Bounds on the charge gap of 5-aminopentadienal in the Pariser–Parr–Pople model

The molecule is C₅H₇NO, with the SMILES NC=CC=CC=O. Its seven heavy atoms, numbered in that order, have one π orbital each, and the six bonds are 1–2–…–7. The Hamiltonian is H = −t Σ hᵢⱼ + Σ εᵢnᵢ + U Σ nᵢ↑nᵢ↓ + Σ Vᵢⱼ(nᵢ − zᵢ)(nⱼ − zⱼ), where hᵢⱼ = Σσ (c†ᵢσ cⱼσ + h.c.) hops along a bond. Here t = 2.4 eV and U = 8 eV. The site energy εᵢ is −8 eV on nitrogen 1, −4 eV on oxygen 7, and 0 elsewhere. The core charge zᵢ is 2 on atom 1, and 1 elsewhere. The geometry is idealized as flat, with bonds of 1.4 Å and 120° angles; 1–2–3–4, 2–3–4–5, 3–4–5–6 and 4–5–6–7 are trans. The last sum has each pair of atoms once. At r Å apart, Vᵢⱼ is the screened form U/(2√(1 + 0.6117r²)) rounded to 0.01 eV, which at the shortest distances gives 2.70 eV at 1.40 Å, 1.87 eV at 2.42 Å and 1.31 eV at 3.70 Å.

E(N) is the lowest energy of this finite lattice model with N π electrons and any spin. We bound Δ = E(9) + E(7) − 2E(8), the model's ionization energy less its electron affinity.

Bounds are rounded outwards (lower ones down, upper ones up). Differences and percentages come from the printed numbers.

The Hückel levels are −8.7200, −5.4340, −3.7767, −1.7338, 0.6247, 2.7734 and 4.2664 eV, so eight free electrons close a shell below a gap of 2.3585 eV. Atom by atom, the frontier orbitals are (0.17, −0.45, −0.49, 0.09, 0.56, 0.31, −0.33) at −1.7338 eV and (0.15, −0.55, −0.01, 0.56, −0.13, −0.52, 0.27) at 0.6247 eV. The interaction alone is least for occupations such as 1111111, 1211111 and 1211112, with 7, 8 and 9 electrons.

energy | N = 7 | N = 8 | N = 9 | second difference
free electrons | −37.5952 | −39.3290 | −38.7043 | 2.3585
least interaction energy | 0 | 5.3 | 13.43 | 2.83
best determinant found (upper bounds) | −24.810 | −22.783 | −17.517 | 3.239
Lanczos vector (upper bounds) | −25.788 | −23.979 | −18.322 | 3.848

The Lanczos vectors have spins 1/2, 0 and 1/2. To prove Δ > 0, lower bounds on E(7) and E(9) must add up to more than 2×(−23.979) = −47.958 eV. For each N we minimize ⟨H⟩ over moments for which ⟨A†B⟩ is a positive semidefinite matrix and ⟨A†(Σnᵢ − N)⟩ = 0, and verify the dual solution in interval arithmetic. For N = 7 and 9 every multiplet has a member with total Sᶻ = ½, so that is fixed too. Rung 0 draws A and B from 1, cᵢσ, nᵢ, nᵢ↑nᵢ↓, cᵢ↑cᵢ↓ and the spins Sᵢ, and each later rung adds a family, all together with adjoints, spin-rotated images and i ↔ j.

rung | added | most moments | seconds | E(7) ≥ | E(8) ≥ | E(9) ≥ | Δ ≥ | Δ ≤
0 | – | 294 | 0.4 | −31.422 | −29.871 | −23.009 | −6.473 | 15.632
1 | nᵢ↓cᵢ↑ on the 7 atoms | 420 | 0.6 | −26.971 | −25.216 | −19.412 | 1.575 | 6.322
2 | c†c and cc on all 21 pairs (the D, Q and G conditions) | 2100 | 39 | −25.914 | −24.125 | −18.395 | 3.649 | 4.140
3 | Sᶻᵢcⱼ↑ + S⁻ᵢcⱼ↓ on the 6 bonds | 2330 | 49 | −25.901 | −24.095 | −18.389 | 3.668 | 4.080
4 | nᵢcⱼ↑ on the 6 bonds | 2750 | 53 | −25.885 | −24.081 | −18.381 | 3.692 | 4.052
5 | c†ⱼ↓cᵢ↑cᵢ↓ on the 6 bonds | 3320 | 69 | −25.858 | −24.045 | −18.367 | 3.733 | 3.980
6 | Sᶻᵢcₖ↑ + S⁻ᵢcₖ↓ on the 5 pairs i, k two bonds apart | 3904 | 98 | −25.843 | −24.027 | −18.357 | 3.758 | 3.944

Rung 1 is the first to prove Δ > 0. By the last, eight electrons are favoured over both 7 and 9 for every chemical potential between −23.979 + 25.843 = 1.864 and −18.357 + 23.979 = 5.622 eV. From rung 2 on, the interaction provably widens the free gap of 2.3585 eV. Rung 2 shows that the determinants' 3.239 eV is too low. The last brackets on the three energies are 0.055, 0.048 and 0.035 eV wide, which makes that on Δ 0.186 eV wide, or 4.8% of the trial states' |Δ|.

Rung 4 gives these bounds when it is told less about the sector.

rung 4 with | E(7) ≥ | E(8) ≥ | E(9) ≥ | Δ ≥ | Δ ≤
no condition on Sᶻ | −25.983 | −24.081 | −18.471 | 3.504 | 4.052
only ⟨Σnᵢ⟩ = N | −25.985 | −24.083 | −18.474 | 3.499 | 4.056

These are some of the last rung's uncertified moments, with the trial states' in brackets.

moment | N = 7 | N = 8 | N = 9
⟨n₁⟩ | 1.532 (1.534) | 1.827 (1.834) | 1.888 (1.889)
⟨n₂⟩ | 0.750 (0.742) | 0.969 (0.970) | 1.090 (1.087)
⟨n₃⟩ | 0.928 (0.928) | 1.072 (1.075) | 1.091 (1.090)
⟨n₄⟩ | 0.887 (0.887) | 0.949 (0.947) | 1.083 (1.082)
⟨n₅⟩ | 0.885 (0.886) | 1.016 (1.015) | 1.122 (1.125)
⟨n₆⟩ | 0.781 (0.779) | 0.785 (0.778) | 0.985 (0.983)
⟨n₇⟩ | 1.238 (1.244) | 1.382 (1.381) | 1.740 (1.744)
Σ⟨nᵢ↑nᵢ↓⟩ | 1.355 (1.373) | 2.003 (2.019) | 2.641 (2.653)